Periodic minorants for the fluxonium potential 4φ² − 16 cos φ + 8 cos 2φ

A Josephson junction shunted by an inductor, at zero flux, has H = 4n² + V in units of its charging energy, with V = 4φ² − 16 cos φ + 8 cos 2φ. Here n = −i d/dφ, and φ runs over the whole line. Bound the two lowest levels, E₀ and E₁.

Bounds, including those on π² and E₁ − E₀, are rounded outwards (lower ones down, upper ones up). Gaps come from the printed numbers.

Replacing the cosines by −24 leaves an oscillator of frequency 8, so E₀ ≥ −20.00 and E₁ ≥ −12.00. To do better, take a whole number M, put z = cos(φ/M), and keep the first J of the positive terms in φ² = M²[2(1 − z) + (1/3)(1 − z)² + (4/45)(1 − z)³ + …], for |φ| ≤ πM. Neumann cuts at ±πM only lower the levels, so in each parity the lesser of the inner level and the least V outside is a lower bound. With M = 2, V > 132.8 outside, as π² > 9.8, and J = 1 gives V ≥ 64z⁴ − 96z² − 32z + 56 inside. The inner problem's lowest even and odd states ψ have the sign of a factor G, so μₜ = ∫zᵗGψ dφ are moments of a positive measure (Handy and Bessis). Write (H − E)Gh(z) = GR, with primes for d/dz. Then ∫GRψ dφ = 0 is their recursion.
For E₀, with G = 1 and μ₀ = 1:
  R = (z² − 1)h″ + zh′ + (64z⁴ − 96z² − 32z + 56 − E)h
  64μₜ₊₄ − 96μₜ₊₂ − 32μₜ₊₁ + [(t² + 56) − E]μₜ − t(t − 1)μₜ₋₂ = 0
  μ₄ = (−56 + E + 32μ₁ + 96μ₂)/64
  μ₅ = (−57μ₁ + Eμ₁ + 32μ₂ + 96μ₃)/64
  μ₆ = (−164 + 3E + 96μ₁ + 168μ₂ + 2Eμ₂ + 64μ₃)/128
At E = −5.75,
  h = −z⁶ + 1.4z⁵ + z⁴ − 2.63z³ + 1.99z² − 0.687z + 0.106
  h′ = −6z⁵ + 7z⁴ + 4z³ − 7.89z² + 3.98z − 0.687
  h″ = −30z⁴ + 28z³ + 12z² − 15.78z + 3.98
  R = −64z¹⁰ + 89.6z⁹ + 160z⁸ − 270.72z⁷ − 111.19z⁶ + 297.962z⁵ + 7.654z⁴ − 211.8005z³ + 130.6505z² − 30.72125z + 2.5655
R is positive for −1 < z < 1. As h > 0 too, the local energy E + R/h exceeds E, and E₀ > −5.75 (Barta).
For E₁, with G = sin(φ/4) and μ₀ = 1:
  R = (z² − 1)h″ + (2z + 1)h′ + (64z⁴ − 96z² − 32z + 56.25 − E)h
  64μₜ₊₄ − 96μₜ₊₂ − 32μₜ₊₁ + [0.25(4t² + 4t + 225) − E]μₜ + tμₜ₋₁ − t(t − 1)μₜ₋₂ = 0
  μ₄ = (−225 + 4E + 128μ₁ + 384μ₂)/256
  μ₅ = (−4 − 233μ₁ + 4Eμ₁ + 128μ₂ + 384μ₃)/256
  μ₆ = (−659 + 12E + 368μ₁ + 654μ₂ + 8Eμ₂ + 256μ₃)/512
At E = 1.4,
  h = −z⁶ + 5z⁴ − 5z³ + 2.4z² − 0.59z + 0.1045
  h′ = −6z⁵ + 20z³ − 15z² + 4.8z − 0.59
  h″ = −30z⁴ + 60z² − 30z + 4.8
  R = −64z¹⁰ + 416z⁸ − 288z⁷ − 423.25z⁶ + 276.24z⁵ + 340.538z⁴ − 334.41z³ + 79.888z² − 2.0855z + 0.341825
R is positive for −1 < z < 1, with minimum 0.0037 at z ≈ 0.889. Also h > 0, so E₁ > 1.4.

The table has the best bounds found for other M and J too, each with an exactly checked h. Diagonalization guides the choice of M, E and the highest moment, and the times leave out the lower orders run first. The gap is from E₀'s lower bound to its best upper bound, which is given below, relative to E₁ − E₀ ≈ 7.79.

M | J | highest moment in either parity | E₀ ≥ | E₁ ≥ | gap | seconds
2 | 1 | 16 | −5.668 | 1.98 | 0.0074 | 0.3
2 | 2 | 20 | −5.6140 | 2.162 | 4.7×10⁻⁴ | 0.4
3 | 1 | 24 | −5.636 | 2.092 | 0.0033 | 0.6
3 | 3 | 32 | −5.610384 | 2.17744 | 4.6×10⁻⁶ | 1
4 | 4 | 40 | −5.6103505 | 2.1776140 | 2.6×10⁻⁷ | 3
5 | 8 | 40 | −5.61034907 | 2.1776143 | 7.2×10⁻⁸ | 4

For M = 3 and J = 3 the potential is 256z⁶ − 384z⁴ − 67.2z³ + 165.6z² − 57.6z + 79.2. Moments up to z⁸, z¹², z¹⁶, z²⁰, z²⁴ and z³² give E₀ ≥ −6.8, −5.84, −5.624, −5.61063, −5.610445 and −5.610384.

From above, a Gaussian of variance v, and φ times it, have the energies
  1/v + 4v − 16 exp(−0.5v) + 8 exp(−2v)
  3/v + 12v − 16(1 − v) exp(−0.5v) + 8(1 − 4v) exp(−2v)

oscillator states of each parity | v | E₀ ≤ | E₁ ≤
1 | 0.5 | −5.517 | 2.83
4 | 0.25 | −5.61024 | 2.17811
12 | 0.25 | −5.61034851 | 2.1776156
45 | 0.2 | −5.61034851 | 2.1776156

So the best bounds put the transition energy E₁ − E₀ in [7.78796281, 7.78796467].